Two qubits with Heisenberg exchange, and one mode with transverse coupling

With Pauli matrices X, Y, Z and an untruncated oscillator a, in units of a's quantum,
H = 0.5(Z₁ + Z₂) − 0.25(X₁X₂ + Y₁Y₂ + Z₁Z₂) + a†a + 0.5(X₁ + X₂)(a + a†).
Bound the ground energy E from below, by sums of squares and by constraints on the ground state's moments.

Bounds are rounded outwards (lower ones down, upper ones up). Gaps and percentages come from the printed numbers, unless stated otherwise.

H is real and commutes with Z₁Z₂(−1)^(a†a) and the relabelling (2 → 1, 1 → 2). A Ritz state with up to 10 quanta gives E ≤ −1.63985517, which is S ≈ 0.390 below the uncoupled level at −1.250. Dropping the square A†A with A = 0.5(X₁ + X₂) + a leaves −0.5 + 0.5(Z₁ + Z₂) − 0.75X₁X₂ − 0.25(Y₁Y₂ + Z₁Z₂), so E ≥ −1.8681, a gap of 0.59 S.

Any other squares A†A may be dropped too, if what remains acts on the qubits alone. Letting A combine a, a† and qubit operators of the same symmetry gives −1.6701, closing 87% of that gap. Further terms in A, the best pair first, with the runners-up in brackets:
X₁X₂a and X₁X₂a†: −1.6425, 99% closed (in their place, the pair with Z₁Z₂a would reach about −1.6531 and that with Y₁Y₂a −1.6565).
Y₁Y₂a and Y₁Y₂a†: −1.64031, 99.8% closed (in their place, the pair with Z₁Z₂a would reach about −1.64031 and that with (Z₁a + Z₂a) −1.64248).

Pruned and rounded, such a certificate is H = R + Σ Qᵢⱼvᵢ†vⱼ, with Q positive semidefinite and given by its lower triangle:
v = (X₁ + X₂, i(Y₁ + Y₂), X₁Z₂ + Z₁X₂, i(Y₁Z₂ + Z₁Y₂), a, a†, X₁X₂a, X₁X₂a†),
Q = [0.275; −0.101, 0.093; 0.101, −0.033, 0.093; −0.03, 0.024, −0.024, 0.011; 0.233, −0.069, 0.035, −0.008, 0.394; 0.017, −0.069, −0.035, −0.008, 0, 0.106; 0.233, −0.035, 0.069, −0.008, 0.094, 0, 0.394; 0.017, 0.035, 0.069, −0.008, 0, −0.094, 0, 0.106].
Expanding reproduces H's terms with oscillators, here up to adjoints and relabelling:
X₁a: 0.233 + 0.017 + 0.233 + 0.017 = 0.5
a†a: 0.394 + 0.106 + 0.394 + 0.106 = 1
iY₁a: 0.069 − 0.069 + 0.069 − 0.069 = 0
X₁Z₂a: 0.035 − 0.035 + 0.035 − 0.035 = 0
iY₁Z₂a: 0.008 − 0.008 + 0.008 − 0.008 = 0
X₁X₂a†a: 2·0.094 − 2·0.094 = 0
What remains is R = −1.156 − 0.502(X₁X₂ + Y₁Y₂ + Z₁Z₂), whose lowest eigenvalue gives E ≥ −1.658. This short version closes 92% of the first gap.

Allowing every A that is linear in the oscillator is the same as minimizing ⟨H⟩ over moments of degree 2 with all ⟨A†A⟩ ≥ 0, and gives −1.64025. An eigenstate also has ⟨[H, O]⟩ = 0, which that optimum violates. For example, with shares from unrounded bounds:
[H, X₁a] = −0.5 − 0.5X₁X₂ − X₁a + iY₁a − 0.5i(Y₁Z₂a − Z₁Y₂a) has the mean 0.0021. Imposed alone, it closes 1.3% of what is left.
[H, iY₁Z₂a] = 0.5(Y₁Y₂ − Z₁Z₂) − 0.5(X₁a − X₂a) + X₁Z₂a − iY₁Z₂a + Y₁Y₂a² + Y₁Y₂a†a − Z₁Z₂a² − Z₁Z₂a†a has the mean 0.0022. Imposed alone, it closes under 1% of what is left.
[H, X₁X₂a²] = −X₁a − X₂a − 2X₁X₂a² + i(X₁Y₂a² + Y₁X₂a²) has the mean −0.0012. Imposed alone, it closes under 1% of what is left.
A ground state has ⟨O†[H, O]⟩ ≥ 0 as well, since O cannot lower its energy. One case limits the fourth moment:
O = a²: ⟨X₁a†²a + X₂a†²a + 2a†²a²⟩ ≤ 0.

In the table O runs over the products whose commutator fits the degree, and ⟨Oᵢ†[H, Oⱼ]⟩ is a positive matrix.
constraints | moments | lower bound | gap/S | time
degree 2: squares | 19 | −1.64025 | 0.0010 | 8 ms
and [H, O] | 19 | −1.64014 | 7.3e-4 | 9 ms
and O†[H, O] | 19 | −1.64014 | 7.3e-4 | 30 ms
degree 4: squares alone | 44 | −1.64025 | 0.0010 | 20 ms
and O†[H, O] for O = a² | 44 | −1.639881 | 6.6e-5 | 20 ms
and [H, O] | 44 | −1.639870 | 3.8e-5 | 20 ms
and O†[H, O] | 44 | −1.63985524* | 1.8e-7 | 70 ms
*Proved, but the solver was too inaccurate to tell whether these constraints give more.
Squares of degree 4 alone gain nothing, as their quartic terms cannot cancel. The solver's residuals are bounded with the ground state's ‖aᵏψ‖ ≤ 1, which follows from taking those powers for O. Maximizing ⟨H⟩ under the last row's constraints gives E ≤ −1.6398551 with no trial state.

With ⟨H⟩ held below the Ritz bound, the sixth row encloses these moments of the equal mixture of ground states:
moment | first row's optimum (uncertified) | proved
⟨Z₁⟩ | −0.697 | [−0.6976, −0.6974]
⟨X₁X₂⟩ | 0.519 | [0.5194, 0.5197]
⟨Y₁Y₂⟩ | −0.071 | [−0.0725, −0.0724]
⟨Z₁Z₂⟩ | 0.552 | [0.5528, 0.5531]
⟨X₁a⟩ | −0.579 | [−0.5784, −0.5781]
⟨a²⟩ | 0.579 | [0.5781, 0.5784]
⟨a†a⟩ | 0.466 | [0.4639, 0.4643]